Weighted Anderson clusters for a spin-½ Heisenberg strip with three sites and seven squares per cell

Each cell n ∈ ℤ has spins aₙ, bₙ and cₙ of length ½ (ħ = 1), and

H = Σₙ [0.75 (aₙ·bₙ + bₙ·cₙ₊₁ + cₙ·aₙ₊₂) + aₙ·cₙ + aₙ·aₙ₊₁ + cₙ·cₙ₊₁].

Bound the ground-state energy per cell, e, by sharing each coupling among its copies in a finite cluster, equally and then optimally.

Gaps and percentage ranges come from the printed, rounded bounds, and the ranges are rounded outwards (lower ends down, upper ends up).

If the translates of K add up to H, then e is at least K's lowest level. All bounds are verified and rounded outwards. On the consecutive sites b₁, c₁, a₂, b₂, c₂, a₃ (written b₁…a₃), equal shares give

K = (3/4) (a₂·b₂ + b₁·c₂ + c₁·a₃) + a₂·c₂ + a₂·a₃ + c₁·c₂.

The sectors of K begin at −2.2594 for total spin 0 (5 multiplets), −2.035 for 1 (9), −0.899 for 2 (5) and 1.3125 for 3 (1). So e ≥ −2.260.

On c₁…c₃, equal shares give

K = (3/8) (a₂·b₂ + a₃·b₃) + (3/4) (b₂·c₃ + c₁·a₃) + (1/2) (a₂·c₂ + a₃·c₃ + c₁·c₂ + c₂·c₃) + a₂·a₃.

The sectors of K begin at −2.1694 for total spin ½ (14 multiplets), −1.653 for 3/2 (14), −0.577 for 5/2 (6) and 1.3125 for 7/2 (1). So e ≥ −2.170.

The lowest multiplet has ⟨a₂·b₂⟩ = −0.31 and ⟨a₃·b₃⟩ = −0.18; ⟨a₂·c₂⟩ = −0.39 and ⟨a₃·c₃⟩ = −0.24; ⟨c₁·c₂⟩ = −0.51 and ⟨c₂·c₃⟩ = −0.30. To first order, moving part of a positive coupling to a copy with a higher mean raises the level. Optimizing and rounding gives

K = 0.75 a₃·b₃ + 0.75 b₂·c₃ + a₃·c₃ + a₂·a₃ + 0.25 c₁·c₂ + 0.75 c₂·c₃ + 0.75 c₁·a₃.

The sectors of K begin at −2.079 for total spin ½, −1.870 for 3/2, −1.004 for 5/2 and 1.3125 for 7/2. So e ≥ −2.079. This cluster's −2.077 in the table below uses the shares before rounding.

Matrix-product states of bond dimension χ give e ≤ −1.515 (χ = 2), −1.672 (χ = 4), −1.719 (χ = 8), −1.730 (χ = 16) and −1.733 (χ = 32 to 48). For 12 of the 23 clusters tried, picked by their results, the table has the lower bound with equal shares, that level's total spin, and the bound with optimized shares. A gap is the distance to −1.733 as a fraction of |e| ≈ 1.733.

cluster | spins | states | equal shares | total spin | gap | optimized | gap | time
b₁…a₃ | 6 | 64 | −2.260 | 0 | 30% | −2.260 | 30% | 0.02 s
c₁…c₃ | 7 | 128 | −2.170 | ½ | 25% | −2.077 | 20% | 0.04 s
c₁…a₄ | 8 | 256 | −2.000 | 1 | 15% | −1.953 | 13% | 0.1 s
b₁…a₄ | 9 | 512 | −1.879 | 3/2 | 8.4% | −1.844 | 6.4% | 0.1 s
a₁…a₄ | 10 | 1024 | −1.902 | 1 | 9.8% | −1.840 | 6.2% | 0.4 s
b₁…b₄ | 10 | 1024 | −1.901 | 1 | 9.7% | −1.842 | 6.3% | 0.2 s
c₁…c₄ | 10 | 1024 | −1.975 | 0 | 14% | −1.895 | 9.3% | 0.3 s
c₁…a₅ | 11 | 2048 | −1.925 | ½ | 11% | −1.836 | 5.9% | 1 s
b₁…a₅ | 12 | 4096 | −1.878 | 0 | 8.4% | −1.831 | 5.7% | 3 s
a₁…a₅ | 13 | 8192 | −1.873 | ½ | 8.1% | −1.811 | 4.5% | 3 s
c₁…a₆ | 14 | 16384 | −1.857 | 1 | 7.2% | −1.796 | 3.6% | 8 s
b₁…c₅ | 14 | 16384 | −1.839 | 1 | 6.1% | −1.797 | 3.7% | 6 s

So −1.796 ≤ e ≤ −1.733. The lower bound comes from the row c₁…a₆, whose shares are listed below. Optimized, c₁…a₅ already beats the −1.839 of 14 spins with equal shares. On c₁…a₅ optimizing gains 0.089. With the rest kept equal, reweighting aₙ·bₙ, bₙ·cₙ₊₁ and cₙ·aₙ₊₂ alone recovers 28% of the unrounded gain; aₙ·cₙ, aₙ·aₙ₊₁ and cₙ·cₙ₊₁ alone, 52% (separate gains need not add up).

On c₁…a₆, the rounded shares below, listed from left to right, prove e ≥ −1.796. At the optimum, some state of the lowest level gives all copies of a term one mean. The means are uncertified.

term | copies' means at equal shares | new shares | common mean at the optimum | trial state
aₙ·bₙ | −0.45, −0.33, −0.35, −0.32 | 0.05, 0.28, 0.22, 0.2 | −0.384 | −0.380
bₙ·cₙ₊₁ | −0.43, −0.40, −0.53 | 0.35, 0.33, 0.07 | −0.398 | −0.380
aₙ·cₙ | −0.37, −0.32, −0.33, −0.31 | 0.03, 0.43, 0.37, 0.17 | −0.333 | −0.335
aₙ·aₙ₊₁ | −0.35, −0.31, −0.32, −0.42 | 0.19, 0.36, 0.31, 0.14 | −0.331 | −0.317
cₙ·cₙ₊₁ | −0.46, −0.32, −0.28, −0.30 | 0.03, 0.25, 0.47, 0.25 | −0.331 | −0.317
cₙ·aₙ₊₂ | −0.35, −0.26, −0.24, −0.33 | 0.15, 0.12, 0.31, 0.17 | −0.286 | −0.260

The classical energy is −1.3125, so fluctuations deepen it by 32.0 to 36.9%. Linear spin-wave theory gives −1.7035, above [−1.796, −1.733].

With coupling J on aₙ·bₙ, bₙ·cₙ₊₁ and cₙ·aₙ₊₂, the cluster c₁…c₃ has these rounded best shares. The upper bounds use χ ≤ 16.

J | equal-share bound | shares of aₙ·bₙ | aₙ·cₙ | cₙ·cₙ₊₁ | e ≥ | e ≤
0.375 | −1.724 | −0.1, 0.475 | 0.2, 0.8 | 0.3, 0.7 | −1.676 | −1.378
1.125 | −2.674 | 0.25, 0.875 | −0.25, 1.25 | 0.25, 0.75 | −2.549 | −2.128
1.5 | −3.213 | 0.5, 1 | −0.25, 1.25 | 0.25, 0.75 | −3.045 | −2.551
2.25 | −4.344 | 0.75, 1.5 | −0.5, 1.5 | 0, 1 | −4.098 | −3.437